IMS localization for one electron and a row of nuclei

(a) One electron has H = −∇² − Σ2Zᵢ/rᵢ in Rydberg units, with fixed charges Z = (1, 3, 2) on a line at x = (0, 3, 9). Enclose its lowest energy E₀, without the nuclei's repulsion.
(b) As in (a), with x = (0, 6, 18).
(c) As in (a), with x = (0, 10, 30).

Bounds are rounded outwards (lower ones down, upper ones up), and each ramp's cost is rounded up. Percentage gaps come from the rounded numbers as printed.

(a) Sharing the kinetic energy in proportion to the charges gives the united atom's energy. The united atom gives E₀ ≥ −(1 + 3 + 2)² = −36. To use the distances, write H = ΣJHJ − Σ|∇J|² for cut-offs J on overlapping slabs, with ΣJ² = 1. A cosine ramp of width w costs π²/(4w²) < 5/(2w²), and a slab pays for its narrower ramp. With the kinetic energy a slab's own nucleus gives at least −Z², and each other one at least −2Z over its distance from the slab.

With the ramps on [1, 9/4] and [4, 21/4], the slabs give
  around x = 0: −1 − 8 − 16/27 − 8/5 = −1511/135 > −11.2
  around x = 3: −9 − 2 − 16/15 − 8/5 = −41/3 > −13.7
  around x = 9: −4 − 1/2 − 6 − 8/5 = −121/10 = −12.1
and E₀ is at least the least of these.

The 1s state of charge Z has ⟨1/r⟩ = 1/R − (1/R + Z)e^(−2ZR) about a point at distance R. The 1s state at x = 3 gives E₀ ≤ −9 − 2/3 + 20e^(−18)/3 − 2/3 + 38e^(−36)/3 < −10.3.

So −13.7 ≤ E₀ ≤ −10.3, a gap of 33% of the upper bound's size.

(b) The united atom gives E₀ ≥ −(1 + 3 + 2)² = −36.

With the ramps on [2, 5] and [7, 10], the slabs give
  around x = 0: −1 − 6 − 4/13 − 5/18 = −1775/234 > −7.59
  around x = 6: −9 − 1 − 1/2 − 5/18 = −97/9 > −10.78
  around x = 18: −4 − 2/7 − 6 − 5/18 = −1331/126 > −10.57
and E₀ is at least the least of these.

The 1s state at x = 6 gives E₀ ≤ −9 − 1/3 + 19e^(−36)/3 − 1/3 + 37e^(−72)/3 < −9.66.

So −10.78 ≤ E₀ ≤ −9.66, a gap of 12% of the upper bound's size.

(c) The united atom gives E₀ ≥ −(1 + 3 + 2)² = −36.

With the ramps on [6, 9] and [12, 15], the slabs give
  around x = 0: −1 − 6 − 4/21 − 5/18 = −941/126 > −7.47
  around x = 10: −9 − 1/3 − 4/15 − 5/18 = −889/90 > −9.88
  around x = 30: −4 − 1/6 − 3 − 5/18 = −67/9 > −7.45
and E₀ is at least the least of these.

The 1s state at x = 10 gives E₀ ≤ −9 − 1/5 + 31e^(−60)/5 − 1/5 + 61e^(−120)/5 < −9.39.

So −9.88 ≤ E₀ ≤ −9.39, a gap of 5.2% of the upper bound's size.